Quantum Max Cut on a tree with 11 vertices

On 11 qubits, hᵢⱼ = (1 − SWAPᵢⱼ)/2 projects on a singlet. Bound the top eigenvalue λ of Σ hᵢⱼ over the 10 edges 1–2, 2–3, 3–4, 3–8, 5–6, 6–7, 6–10, 7–8, 9–10, 10–11.

Bounds are rounded outwards (lower ones down, upper ones up). Percentages come from the printed bounds, and the share of λ that the matching achieves is rounded down.

Any state's score bounds λ from below. A maximum cut, {1,3,5,7,10} | {2,4,6,8,9,11}, takes every edge, and scores 10/2 as a product state. Singlets on the matching 1–2, 3–4, 5–6, 7–8, 10–11 leave 1/4 on the other edges, and score 5 + 5/4 = 6.25.

From above, a star of d edges has Σh ≤ (d+1)/2, so the positive parts of 2⟨h⟩ − 1 form a fractional matching. Its dual, yᵢ + yⱼ ≥ 1 with y = 1 on {1,3,5,7,10} (0 elsewhere), gives λ ≤ (10 + 5)/2 = 7.5.

Squares of Hermitian operators are nonnegative, and expand by h² = h and {hᵢⱼ, hᵢₖ} = (hᵢⱼ + hᵢₖ − hⱼₖ)/2.
  (8 − 7h₁,₂ − 3h₂,₃)² = 64 − 52.5h₁,₂ − 28.5h₂,₃ − 10.5h₁,₃, weight 17
  (7 − 2h₂,₃ − 5h₃,₄ − 3h₃,₈)² = 49 − 16h₂,₃ − 32.5h₃,₄ − 22.5h₃,₈ − 5h₂,₄ − 3h₂,₈ − 7.5h₄,₈, weight 29
  (8 − 6h₅,₆ − 3h₆,₇ − 2h₆,₁₀)² = 64 − 45h₅,₆ − 27h₆,₇ − 19h₆,₁₀ − 9h₅,₇ − 6h₅,₁₀ − 3h₇,₁₀, weight 21
  (6 − 3h₆,₇ − 5h₇,₈)² = 36 − 19.5h₆,₇ − 27.5h₇,₈ − 7.5h₆,₈, weight 19
  (6 − 3h₃,₈ − 5h₇,₈)² = 36 − 19.5h₃,₈ − 27.5h₇,₈ − 7.5h₃,₇, weight 15
  (7 − 2h₆,₁₀ − 4(h₉,₁₀ + h₁₀,₁₁))² = 49 − 16h₆,₁₀ − 28(h₉,₁₀ + h₁₀,₁₁) − 4(h₆,₉ + h₆,₁₁) − 8h₉,₁₁, weight 34
The weighted sum is ≥ 0, with constant 17×64 + 29×49 + 21×64 + 19×36 + 15×36 + 34×49 = 6743. Dropping non-edges, each coefficient of −h should reach 948:
  1–2: 17×52.5 = 892.5, short by 55.5
  2–3: 17×28.5 + 29×16 = 948.5
  3–4: 29×32.5 = 942.5, short by 5.5
  3–8: 29×22.5 + 15×19.5 = 945, short by 3
  5–6: 21×45 = 945, short by 3
  6–7: 21×27 + 19×19.5 = 937.5, short by 10.5
  6–10: 21×19 + 34×16 = 943, short by 5
  7–8: 19×27.5 + 15×27.5 = 935, short by 13
  9–10, 10–11: 34×28 = 952
Since h ≤ 1, λ ≤ (6743 + 95.5)/948 < 7.2137.

Diagonalization certifies 6.95123 ≤ λ ≤ 6.95124. Measured from the lower end, the stars are 7.9% off and these squares 3.8%. At level k of a hierarchy, a semidefinite program finds the best sum of squares of degree-k polynomials in Paulis or swaps:
  Pauli level 1 (46 moments): λ ≤ 10.0001, 44% off
  swap level 1 (748 moments, 0.2 s): λ ≤ 6.9843, 0.48% off
  Pauli level 2 (748 moments, 0.4 s): λ ≤ 6.9564, 0.074% off
  swap level 1 plus products of two edges (1309 moments, 0.9 s): λ ≤ 6.95157, 0.0049% off

Uncertified ⟨h⟩ at swap level 1 (in brackets, the top eigenstate), for one edge of each symmetry class: 0.93 (0.94) on 1–2, 0.49 (0.48) on 2–3, 0.85 (0.87) on 3–4, 0.54 (0.51) on 3–8, 0.85 (0.87) on 5–6, 0.54 (0.51) on 6–7, 0.48 (0.46) on 6–10, 0.86 (0.86) on 7–8, 0.72 (0.72) on 9–10. The relaxation puts 4.010 on the 10 pairs within {1,2,3,4,8}, where a total spin ≥ 1/2 allows (5 − 1)(5 + 3)/8 = 4. That constraint alone gives 6.9829, closing 4% of the gap.

Total spin 11/2 scores 0. For each lower total spin S, the top eigenvalue, and its bound from swap level 1 with ⟨hS²⟩ = S(S+1)⟨h⟩ imposed:
  S = 9/2, irrep [10,1], dimension 11 − 1 = 10: 2.330; bound 2.336
  S = 7/2, irrep [9,2], dimension 55 − 11 = 44: 4.458; bound 4.512
  S = 5/2, irrep [8,3], dimension 165 − 55 = 110: 5.691; bound 5.915
  S = 3/2, irrep [7,4], dimension 330 − 165 = 165: 6.481; bound 6.717
  S = 1/2, irrep [6,5], dimension 462 − 330 = 132: 6.951; bound 6.984
Only S = 1/2 has a bound reaching λ.

By the printed squares alone, the matching achieves 6.25/7.2137 ≥ 86.6% of λ.